The dipole moment μ_z of triplet MgSi from energy bounds alone

MgSi has a bond of 2.56 Å, with z pointing from Mg to Si. Ĥ is the Coulomb Hamiltonian of 6 electrons (20 more are frozen) in 8 orbitals: 7σ² 8σ² 3π² of Hartree–Fock (ROHF) in cc-pVTZ, and the 4 virtual combinations closest to the ANO-RCC-MB space. Its rounded integrals define a finite-basis problem, not the continuum one. Energies are in mEh, with totals counted from E(ROHF) = −488.472 Eh. The spin-averaged Fock levels are 7σ −540 (80% on Si), 8σ −269 (61% on Mg), 3π −97 (90% on Si), 9σ 3 (60% on Mg), 4π 90 (90% on Mg) and 10σ 240 (59% on Mg). Percentages are uncertified weights of orbitals on atoms and, below, of vectors in excitations i → a of the ROHF determinant (only the largest are listed).

ψ is the lowest of 384 ³A₂ states (in C₂v), and A is the dipole moment μ_z, Σqz over all charges q, about the centre of nuclear charge (in D). Operators are projected on these states. Enclose ⟨A⟩ in ψ from the concavity of the lowest energy of Ĥ + λA, using a sharp floor under the second level and these trial states, found anew at each λ in fixed orbitals: configuration interaction truncated by excitation rank. Bounds are rounded outwards. Widths are taken from the printed bounds; other table entries, intermediate steps and diagnostics use unrounded values.

As exceptions, the worked example's bounds on ⟨A⟩, its δ, each λ* and ratios quoted in the text come from the printed numbers. The Ritz bound U is rounded up, and Temple's L down.

Shell by shell, ROHF gives 9.472 (frozen electrons) − 2×4.456 (7σ) + 2×2.451 (8σ) − 2×4.553 (3π) ≈ −3.64. A's spectrum lies between A₋ = −28.7 and A₊ = 57.6. With ψ as a trial state, the lowest ³A₂ level of Ĥ + λ(A + 3.6) obeys E₀(λ) ≤ E₀(0) + λ(⟨A⟩ + 3.6). So ⟨A⟩ is enclosed by a Ritz bound U ≥ E₀(0) and Temple's L = E − σ²/(β − E) ≤ E₀(±λ), where E and σ are a trial state's mean energy and spread. β is the second level (at λ = 0, 80% 8σ → 9σ) rounded down, and is proved by an untimed Cholesky factorization after lifting the lowest state. λ is in mEh per D.

CISDT (227 functions) has U = −51.0. At λ = 5, L = −54.47 − 22.927²/(30 + 54.47) ≈ −60.7, so ⟨A⟩ ≥ −3.6 + (−60.7 + 51.0)/5 ≈ −5.6. At λ = −5, L = −65.76 − 33.840²/(10 + 65.76) ≈ −80.9, so ⟨A⟩ ≤ −3.6 + (−51.0 + 80.9)/5 ≈ 2.4.
λ | E | σ | β | L | ⟨A⟩
−20 | −221.8 | 28.9 | −155 | −234.3 | ≤ 5.6
−10 | −98.4 | 34.9 | −28 | −115.8 | ≤ 2.9
−5 | −65.8 | 33.8 | 10 | −80.9 | ≤ 2.4
−2 | −54.8 | 31.5 | 21 | −68.0 | ≤ 4.9
−1 | −52.6 | 30.5 | 24 | −64.8 | ≤ 10.2
0 | −51.1 | 29.4 | 26 | −62.4 | –
1 | −50.3 | 28.2 | 28 | −60.5 | ≥ −13.1
2 | −50.2 | 27.0 | 29 | −59.4 | ≥ −7.8
5 | −54.5 | 22.9 | 30 | −60.7 | ≥ −5.6
10 | −76.9 | 17.3 | 22 | −79.9 | ≥ −6.5
20 | −172.9 | 18.9 | −24 | −175.4 | ≥ −9.9

Summed over excited states, the uncertified curvature −E₀″(0) is χ = 2×1.43²/115 (39% 3π → 4π) + 2×3.72²/180 (64% 8σ 3π → 9σ 4π) + 2×6.74²/203 (43% 8σ → 9σ) + 2×1.82²/335 (40% 8σ → 10σ) + … ≈ 0.716. If the uncertainty δ = U − L(0) = 11.4 and χ stayed constant, ±λ would give a width of 2δ/λ + χλ, which is least, 8.1, at λ* = √(22.8/0.716) ≈ 6. Of the actual 8.0, rounding aside, about 50% comes from the errors of L, 46% from curvature and the rest from the error of U. Upper bounds E cannot replace L: doing so at λ = ±0.1 would claim [−2.476, −2.405], and miss the true −2.367.

For each trial space, trying round λ in a range set by λ*, the excitation gap and A's spread, and with the width in units of 1.27, the distance from ROHF's −3.64 to the uncertified true −2.37:
trial | dimension | ms each | δ | λ* | best λ tried | lower | upper | width
ROHF | 1 | <0.1 | 870 | 49 | 10, −5 | A₋ | A₊ | 68
CIS | 15 | 0.2 | 680 | 44 | ±20 | −17 | 56 | 57
CISD | 85 | 0.5 | 30 | 9.2 | ±10 | −10 | 7 | 13
CISDT | 227 | 4 | 11 | 5.6 | ±5 | −5.6 | 2.4 | 6.3
CISDTQ | 349 | 9 | 0.32 | 0.95 | ±1 | −3.1 | −1.7 | 1.1
CISDTQ5 | 383 | 13 | 0.0038 | 0.10 | ±0.1 | −2.44 | −2.29 | 0.12

From CISDT to CISDTQ5, δ shrinks 2900-fold and the width 53-fold. The ROHF value, −3.643, is first excluded by CISDTQ, and CISDTQ5 proves that correlation in this space raises ⟨A⟩ by 1.20 to 1.36 D. ⟨A⟩ is negative, as CISDTQ is the first to prove, so that the Si end is the negative one. Of the uncertified shift, 1.27, changes of occupation (chiefly 7σ −0.027, 8σ −0.228, 3π −0.023, 9σ +0.197 and 4π +0.062) supply 0.83. The other 0.44 is off-diagonal, A_pq times the density matrix, with its largest terms from 3π–4π (4×3.05×0.0429 ≈ 0.52), 7σ–9σ (2×1.38×0.0613 ≈ 0.17) and 8σ–10σ (2×0.981×(−0.0809) ≈ −0.16).

Varying Mg–Si, with new orbitals but λ kept near its best value above, CISDTQ5 gives:
Mg–Si | ROHF value | β − U | δ | λ | lower | upper
2.20 Å | −4.02 | 79 | 0.0016 | ±0.05 | −2.156 | −2.060
2.56 Å | −3.64 | 78 | 0.0038 | ±0.1 | −2.44 | −2.29
3.00 Å | −2.76 | 80 | 0.0024 | ±0.1 | −2.26 | −2.12
3.50 Å | −1.78 | 83 | 0.00042 | ±0.05 | −1.392 | −1.335
4.10 Å | −0.94 | 90 | 3.3×10⁻⁵ | ±0.05 | −0.630 | −0.598

So ⟨A⟩ is lower at 2.56 Å than at any other value shown.